Testing whether energies add for a hindered plane rotor

A plane rotor has H = −d²/dθ² + V with V = −2 cos 2θ − cos 4θ, on 2π-periodic functions and in units of its rotational constant. E₀ is its lowest energy. The ground state has no node, so work among states even in θ. With c = cos θ ∈ [−1, 1], V = −8c⁴ + 4c² + 1. Let e₁ and e₂ be the corresponding energies with V replaced by V₁ = −8c⁴ and by V₂ = 4c² + 1. Prove or refute the claim E₀ ≥ e₁ + e₂.

Bounds are rounded outwards (lower ones down, upper ones up). Percentages and bounds on e₁ + e₂ come from the rounded numbers as printed.

Adding the two Hamiltonians counts the kinetic energy twice, so the claim is not automatic. For real W(θ), integrating ‖ψ′ + Wψ‖² by parts gives H = A†A + U, with A = d/dθ + W and U = V + W′ − W². As A†A ≥ 0, H ≥ inf U, and a number lies under U if the difference can be written with no negative term.

For V₁. Take ψ = 1 + 7c², so that ψ′ = −14c sin θ. Averaging over the normalized measure, ⟨cⁿ⁺²⟩/⟨cⁿ⟩ = (n + 1)/(n + 2) and odd moments vanish, so ⟨c²⟩ = 1/2, ⟨c⁴⟩ = 3/8, ⟨c⁶⟩ = 5/16 and ⟨c⁸⟩ = 35/128. Then
  norm = ⟨49c⁴ + 14c² + 1⟩ = 147/8 + 7 + 1 = 211/8
  kinetic = ⟨−196c⁴ + 196c²⟩ = −147/2 + 98 = 49/2
  potential = ⟨−392c⁸ − 112c⁶ − 8c⁴⟩ = −1715/16 − 35 − 3 = −2323/16
and e₁ ≤ (49/2 − 2323/16)/(211/8) = −1931/422 < −4.57.

For V₂. Take ψ = 1 − 2c²/3, so that ψ′ = (4c/3) sin θ. Averaging over the normalized measure, ⟨cⁿ⁺²⟩/⟨cⁿ⟩ = (n + 1)/(n + 2) and odd moments vanish, so ⟨c²⟩ = 1/2, ⟨c⁴⟩ = 3/8 and ⟨c⁶⟩ = 5/16. Then
  norm = ⟨4c⁴/9 − 4c²/3 + 1⟩ = 1/6 − 2/3 + 1 = 1/2
  kinetic = ⟨−16c⁴/9 + 16c²/9⟩ = −2/3 + 8/9 = 2/9
  potential = ⟨16c⁶/9 − 44c⁴/9 + 8c²/3 + 1⟩ = 5/9 − 11/6 + 4/3 + 1 = 19/18
and e₂ ≤ (2/9 + 19/18)/(1/2) = 23/9 < 2.56.

For V. With W = ac sin θ, U = (a² − 8)c⁴ + (−a² + 2a + 4)c² + 1 − a, and inf U is largest near a = 2.00. For W = 2c sin θ,
  W′ = 4c² − 2 and W² = 4c² − 4c⁴
  U = −4c⁴ + 4c² − 1
  U + 1 = 4c² − 4c⁴ = 4c²(1 − c²) ≥ 0
so E₀ ≥ −1.

So e₁ + e₂ ≤ −2.01 < −1.00 ≤ E₀, and the claim is true here. Numerically (uncertified) e₁ ≈ −4.726, e₂ ≈ 2.545 and E₀ ≈ −0.562, so the sum is off by 66% of the zero-point energy (2.44).